Quantum bond vibrations in a C₂₁H₁₅ skeleton with one five-membered ring and three six-membered rings

In a Su–Schrieffer–Heeger model without Coulomb terms, 21 π electrons in all, each of spin ½, move on 21 carbon atoms, bonded along 1–2–3–4–5–6–7–8–9–10–1, 3–8, 7–11–12–13–14–15–16–17–18–19–20–21–17, 11–16. The one-electron matrix h has −t on each of the 24 bonds, and each t is the coordinate of its own untruncated oscillator, with the potential (t − 1)²/κ and the quantum ω. In units of an unstrained bond's hopping, κ = 0.4 and ω = 0.1. Enclose the ground energy E, counted from the free oscillators' zero-point energy.

Bounds are rounded outwards (lower ones down, upper ones up), and both terms of a bond's energy are rounded so as to lower it. The tables' gaps come from the printed numbers.

At t = 1, det(x + h) = (x − 1)²(x + 1)²(x² + x − 1)²(x² − 2)(x¹¹ − 2x¹⁰ − 15x⁹ + 30x⁸ + 78x⁷ − 156x⁶ − 164x⁵ + 326x⁴ + 126x³ − 234x² − 37x + 36). The occupied Hückel levels are −2.461, −2.242, −1.927, −1.637, −1.414, −1.187, −1.000, −1.000, −0.618, −0.618, −0.382, the last singly, which give −28.590. A Lewis structure that doubles 1–10, 3–4, 5–6, 7–11, 8–9, 12–13, 14–15, 16–17, 18–19, 20–21, at t = 1.4, gives E ≤ −10·2.4 = −24.

At any geometry the electrons' energy is at least −tr|X|, with X = h − μ, and tr|X| ≤ tr(A + XA⁻¹X)/2 for every matrix A > 0. That is quadratic in the t's, so H lies above a set of softened harmonic oscillators. For μ = 0 and a diagonal A, each atom adds −A/2. A bond gains −ct², with c the mean of 1/A on its two atoms, and its ground energy is −c/(1 − κc) + (ω/2)(√(1 − κc) − 1).
A = 1.9, as in McClelland's bound, gives E ≥ −21·0.95 − 24(0.6667 + 0.0056) = −36.0852. Better, take A = 1.8 on the 15 atoms with two bonds and 2.2 on the six atoms with three bonds:
eleven bonds of type 2–2: c = 5/9, 1 − κc = 7/9, energy −0.7143 − 0.006
eight bonds of type 2–3: c = 50/99, 1 − κc = 79/99, energy −0.633 − 0.0054
five bonds of type 3–3: c = 5/11, 1 − κc = 9/11, energy −0.5556 − 0.0048
So E ≥ −(15·1.8 + 6·2.2)/2 − 11·0.7203 − 8·0.6384 − 5·0.5604 = −35.9325.

From above, relaxing the bonds to t = 1 + κp, with p the bond order, moves the levels to −3.01, −2.76, −2.40, −2.06, −1.75, −1.46, −1.27, −1.23, −0.84, −0.78, −0.44, at an elastic cost of 3.493. From the unrounded levels, that determinant gives E ≤ −32.073, and mixing in states with one phonon and one electron–hole pair gives E ≤ −32.128 (30 ms). The tables give upper minus lower bound relative to the upper bound's gain over Hückel, here 3.538. The choice A = |X|, with μ at the Fermi level, makes the inequality exact at one geometry, but here μ lies on the half-filled level, so |X| is singular. The first two rows are worked above, and the last bound is a separate certificate with a full matrix A.
A | E ≥ | gap
a number | −36.0852 | 112%
by number of bonds | −35.9325 | 108%
optimized (20 ms) | −32.453 | 9.2%

The optimized A leaves frequencies of 0.46 to 0.90 times ω. Against the determinant it loses 0.380, 28% of that in the potential's minimum and 72% in zero-point energy, while the phonon admixture gains 0.055. Uncertified:
bonds | relaxed t | mean t in the lower bound
1–2 | 1.29 | 1.29
1–10, 11–12, 13–14 | 1.24 | 1.24
2–3, 3–4 | 1.22 | 1.22
3–8 | 1.21 | 1.21
4–5 | 1.28 | 1.28
5–6, 6–7 | 1.25 | 1.25
7–8 | 1.19 | 1.20
7–11 | 1.17 | 1.17
8–9 | 1.23 | 1.23
9–10, 14–15 | 1.29 | 1.28
11–16 | 1.20 | 1.21
12–13 | 1.28 | 1.27
15–16 | 1.22 | 1.23
16–17 | 1.20 | 1.19
17–18, 17–21 | 1.20 | 1.20
18–19, 20–21 | 1.30 | 1.29
19–20 | 1.19 | 1.21

one change | range of relaxed t | E ≥, optimized A | E ≤ | gap
ω = 0.03 | as above | −32.244 | −32.091 | 4.4%
ω = 0.3 | as above | −32.934 | −32.218 | 20%
ω = 0.5 | as above | −33.350 | −32.291 | 29%
ω = 1 | as above | −34.282 | −32.434 | 48%
κ = 0.1 | 1.05 to 1.07 | −29.599 | −29.475 | 14%
κ = 0.2 | 1.09 to 1.15 | −30.558 | −30.360 | 11%
κ = 0.3 | 1.13 to 1.23 | −31.508 | −31.244 | 9.9%
κ = 1.2 | 1.45 to 1.97 | −39.972 | −39.216 | 7.1%
κ = 1.5 | 1.54 to 2.24 | −42.802 | −41.887 | 6.9%